Order of two Bloch levels at X in a tetragonal lattice with space group P4₂/mnm

A particle in the infinite continuum has H = −∇² + V, with

V = −1.5 C₁ + 0.8 C₂
C₁ = cos x cos z + cos y cos z
C₂ = sin 2x sin y + sin x sin 2y

The coordinates are the phases bᵢ·r of the cell's reciprocal basis, so ∇² = ∂x² + ∂y² + 0.75∂z², with energies in units of ħ²b₁²/2m. Reciprocal vectors G = (h, j, l) have integer entries, and |G|² = h² + j² + 0.75l².

At Bloch vector k = (1/2, 0, 0), sector A is odd under (x, y, z) → (−x + π, y + π, z + π) and (x, y, −z). Sector B is even under (x, y, −z), and odd under (−x + π, y + π, z + π). Bound their lowest levels, E_A and E_B, and Δ = E_B − E_A.

Bounds are rounded outwards (lower ones down, upper ones up), and each term in a sum's upper bound is rounded up. Percentages, and bounds on Δ for this V, come from the printed numbers.

Term by term V ≥ −(1.5×2 + 0.8×2) = −4.6, and subdividing the cell proves V ≥ v = −3.33.

Sector A has symmetrized waves of kinetic energy 1, 2, 2, …, of which 13 are needed.

function | kinetic energy t | mean square
f₁ = cos(x/2) sin z + sin(x/2) sin z | 1 | 1/2
f₂ = cos(x/2) sin 2z − sin(x/2) sin 2z | 3.25 | 1/2
f₃ = sin(3x/2 + y) sin z + cos(3x/2 − y) sin z | 4 | 1/2
f₄ = cos(3x/2 + y) sin z + sin(3x/2 − y) sin z | 4 | 1/2
f₅ = sin(x/2 + y) sin 2z + cos(x/2 − y) sin 2z | 4.25 | 1/2
f₆ = cos(x/2 + y) sin 2z + sin(x/2 − y) sin 2z | 4.25 | 1/2
f₇ = sin(x/2 + 2y) sin z + cos(x/2 − 2y) sin z | 5 | 1/2
f₈ = cos(x/2 + 2y) sin z + sin(x/2 − 2y) sin z | 5 | 1/2
f₉ = cos(3x/2) sin 2z + sin(3x/2) sin 2z | 5.25 | 1/2
f₁₀ = sin(3x/2 + 2y) sin z − cos(3x/2 − 2y) sin z | 7 | 1/2
f₁₁ = cos(3x/2 + 2y) sin z − sin(3x/2 − 2y) sin z | 7 | 1/2
f₁₂ = sin(5x/2 + y) sin z − cos(5x/2 − y) sin z | 8 | 1/2
f₁₃ = cos(5x/2 + y) sin z − sin(5x/2 − y) sin z | 8 | 1/2

C₁f₁ = (1/4) f₂ + (1/4) f₅ + (1/4) f₆ + (1/4) f₉
C₂f₁ = (1/4) f₃ − (1/4) f₄ + (1/4) f₇ − (1/4) f₈ − (1/4) f₁₀ − (1/4) f₁₁ − (1/4) f₁₂ − (1/4) f₁₃
Vf₁ = −0.375 f₂ + 0.2 f₃ − 0.2 f₄ − 0.375 f₅ − 0.375 f₆ + 0.2 f₇ − 0.2 f₈ − 0.375 f₉ − 0.2 f₁₀ − 0.2 f₁₁ − 0.2 f₁₂ − 0.2 f₁₃

So f₁ has energy θ = 1, and squared couplings (after normalization) w₂ = 0.375² = 0.140625, w₃ = 0.2² = 0.04, w₄ = 0.2² = 0.04, w₅ = 0.375² = 0.140625, w₆ = 0.375² = 0.140625, w₇ = 0.2² = 0.04, w₈ = 0.2² = 0.04, w₉ = 0.375² = 0.140625, w₁₀ = 0.2² = 0.04, w₁₁ = 0.2² = 0.04, w₁₂ = 0.2² = 0.04 and w₁₃ = 0.2² = 0.04. W = V − v is nonnegative with mean 3.33 in f₁, so Cauchy–Schwarz gives W ≥ |Wf₁⟩⟨Wf₁|/⟨f₁, Wf₁⟩ (Aronszajn). This rank-one term lifts the lowest level of −∇² + v from −2.33 to at least E, for any E between that and the next level, −1.33, at which Σ w/(t + v − E) ≤ 3.33²/(E + 2.33) − 3.33. At E = −1.34 the left side is 0.140625/1.26 + 0.08/2.01 + 0.28125/2.26 + 0.08/3.01 + 0.140625/3.26 + 0.08/5.01 + 0.08/6.01 ≤ 0.112 + 0.040 + 0.125 + 0.027 + 0.044 + 0.016 + 0.014 = 0.378 and the right is at least 7.87, so E_A ≥ −1.34. V averages 0 in f₂, so f₁ + u f₂ has energy (1 − 0.75 u + 3.25 u²)/(1 + u²), and u = 0.16 gives E_A ≤ 0.94.

Sector B starts at t = 0.25, 1, 1.25, …, of which 13 are needed.

function | t | mean square
g₁ = cos(x/2) − sin(x/2) | 0.25 | 1
g₂ = cos(x/2) cos z + sin(x/2) cos z | 1 | 1/2
g₃ = cos(x/2 + y) cos z − sin(x/2 − y) cos z | 2 | 1/2
g₄ = sin(x/2 + y) cos z − cos(x/2 − y) cos z | 2 | 1/2
g₅ = cos(3x/2) cos z − sin(3x/2) cos z | 3 | 1/2
g₆ = cos(3x/2 + y) − sin(3x/2 − y) | 3.25 | 1
g₇ = sin(3x/2 + y) − cos(3x/2 − y) | 3.25 | 1
g₈ = cos(x/2 + 2y) − sin(x/2 − 2y) | 4.25 | 1
g₉ = sin(x/2 + 2y) − cos(x/2 − 2y) | 4.25 | 1
g₁₀ = cos(3x/2 + 2y) + sin(3x/2 − 2y) | 6.25 | 1
g₁₁ = sin(3x/2 + 2y) + cos(3x/2 − 2y) | 6.25 | 1
g₁₂ = cos(5x/2 + y) + sin(5x/2 − y) | 7.25 | 1
g₁₃ = sin(5x/2 + y) + cos(5x/2 − y) | 7.25 | 1

C₁g₁ = (1/2) g₂ + (1/2) g₃ − (1/2) g₄ + (1/2) g₅
C₂g₁ = −(1/4) g₆ − (1/4) g₇ − (1/4) g₈ − (1/4) g₉ − (1/4) g₁₀ + (1/4) g₁₁ − (1/4) g₁₂ + (1/4) g₁₃
Vg₁ = −0.75 g₂ − 0.75 g₃ + 0.75 g₄ − 0.75 g₅ − 0.2 g₆ − 0.2 g₇ − 0.2 g₈ − 0.2 g₉ − 0.2 g₁₀ + 0.2 g₁₁ − 0.2 g₁₂ + 0.2 g₁₃

Here θ = 0.25, and w₂ = 0.75²/2 = 0.28125, w₃ = 0.75²/2 = 0.28125, w₄ = 0.75²/2 = 0.28125, w₅ = 0.75²/2 = 0.28125, w₆ = 0.2² = 0.04, w₇ = 0.2² = 0.04, w₈ = 0.2² = 0.04, w₉ = 0.2² = 0.04, w₁₀ = 0.2² = 0.04, w₁₁ = 0.2² = 0.04, w₁₂ = 0.2² = 0.04 and w₁₃ = 0.2² = 0.04. Now W has mean 3.33, and E = −2.36 lies between −3.08 and −2.33. The sum is 0.28125/0.03 + 0.5625/1.03 + 0.28125/2.03 + 0.08/2.28 + 0.08/3.28 + 0.08/5.28 + 0.08/6.28 ≤ 9.375 + 0.547 + 0.139 + 0.036 + 0.025 + 0.016 + 0.013 = 10.151, against 3.33²/0.72 − 3.33 ≥ 12.071, so E_B ≥ −2.36. V averages 0 in g₂, so g₁ + u g₂ has energy (0.25 − 0.75 u + 0.5 u²)/(1 + 0.5 u²), and u = 0.73 gives E_B ≤ −0.02.

So far −3.3 ≤ Δ ≤ 1.32, which leaves the order open. Now let P project on a sector's n functions of least kinetic energy, listed above or not. Ritz's upper bound ignores the rest. Schur's lower bound keeps the couplings to them, but lowers V to −3.33 among them. Aronszajn's lowers W = V + 3.33 ≥ 0 to WP(PWP)⁻¹PW, and also bounds the second level, which Temple's inequality needs.

sector | n | Ritz (upper) | Schur | Aronszajn | Temple | (upper − best lower)/splitting | time
A | 1 | 1.00 | −1.34 | −1.34 | no bound | 169% | 4 ms
A | 3 | 1.00 | −0.41 | −0.35 | no bound | 97% | 4 ms
A | 7 | 0.91 | 0.19 | 0.31 | no bound | 43% | 5 ms
A | 18 | 0.733 | 0.691 | 0.694 | 0.470 | 2.8% | 6 ms
A | 40 | 0.7104 | 0.7075 | 0.7076 | 0.6755 | 0.20% | 10 ms
A | 92 | 0.708273 | 0.708216 | 0.708217 | 0.706940 | 0.0040% | 24 ms
A | 209 | 0.70822490 | 0.70822473 | 0.70822474 | 0.70821847 | 1.2×10⁻⁵% | 0.1 s
B | 1 | 0.25 | −2.47 | −2.36 | no bound | 188% | 5 ms
B | 4 | −0.13 | −1.84 | −1.57 | no bound | 104% | 5 ms
B | 11 | −0.53 | −0.85 | −0.79 | −2.02 | 19% | 6 ms
B | 25 | −0.641 | −0.698 | −0.692 | −0.971 | 3.7% | 8 ms
B | 57 | −0.6752 | −0.6781 | −0.6780 | −0.7080 | 0.20% | 15 ms
B | 126 | −0.677417 | −0.677479 | −0.677478 | −0.678749 | 0.0044% | 45 ms
B | 283 | −0.67747071 | −0.67747086 | −0.67747086 | −0.67747625 | 1.1×10⁻⁵% | 0.2 s

Hence −1.38569576 ≤ Δ ≤ −1.38569545, and B is lower. Among all the levels at this k (uncertified), E_A is shared by bands 5 and 6 and E_B is shared by bands 1 and 2.

First-order perturbation theory gives Δ = −0.75. Second order gives 1 − 0.140625/2.25 − 0.08/3 − 0.28125/3.25 − 0.08/4 − 0.140625/4.25 − 0.08/6 − 0.08/7 ≈ 0.7464 for A, which is provably too high, by about 2.8% of |Δ|. For B it gives 0.25 − 0.28125/0.75 − 0.5625/1.75 − 0.28125/2.75 − 0.08/3 − 0.08/4 − 0.08/6 − 0.08/7 ≈ −0.6201, which is provably too high, by about 4.1% of |Δ|.

With λV in place of V, the two unrounded second-order sums predict Δ ≈ −0.75 − 0.6166 λ².

λ | predicted | certified Δ
−1 | −1.37 | [−1.39, −1.38]
0.25 | −0.789 | [−0.790, −0.789]
0.5 | −0.904 | [−0.919, −0.918]
1 | −1.37 | [−1.39, −1.38]
2 | −3.22 | [−2.32, −2.31]
4 | −10.6 | [−3.54, −3.53]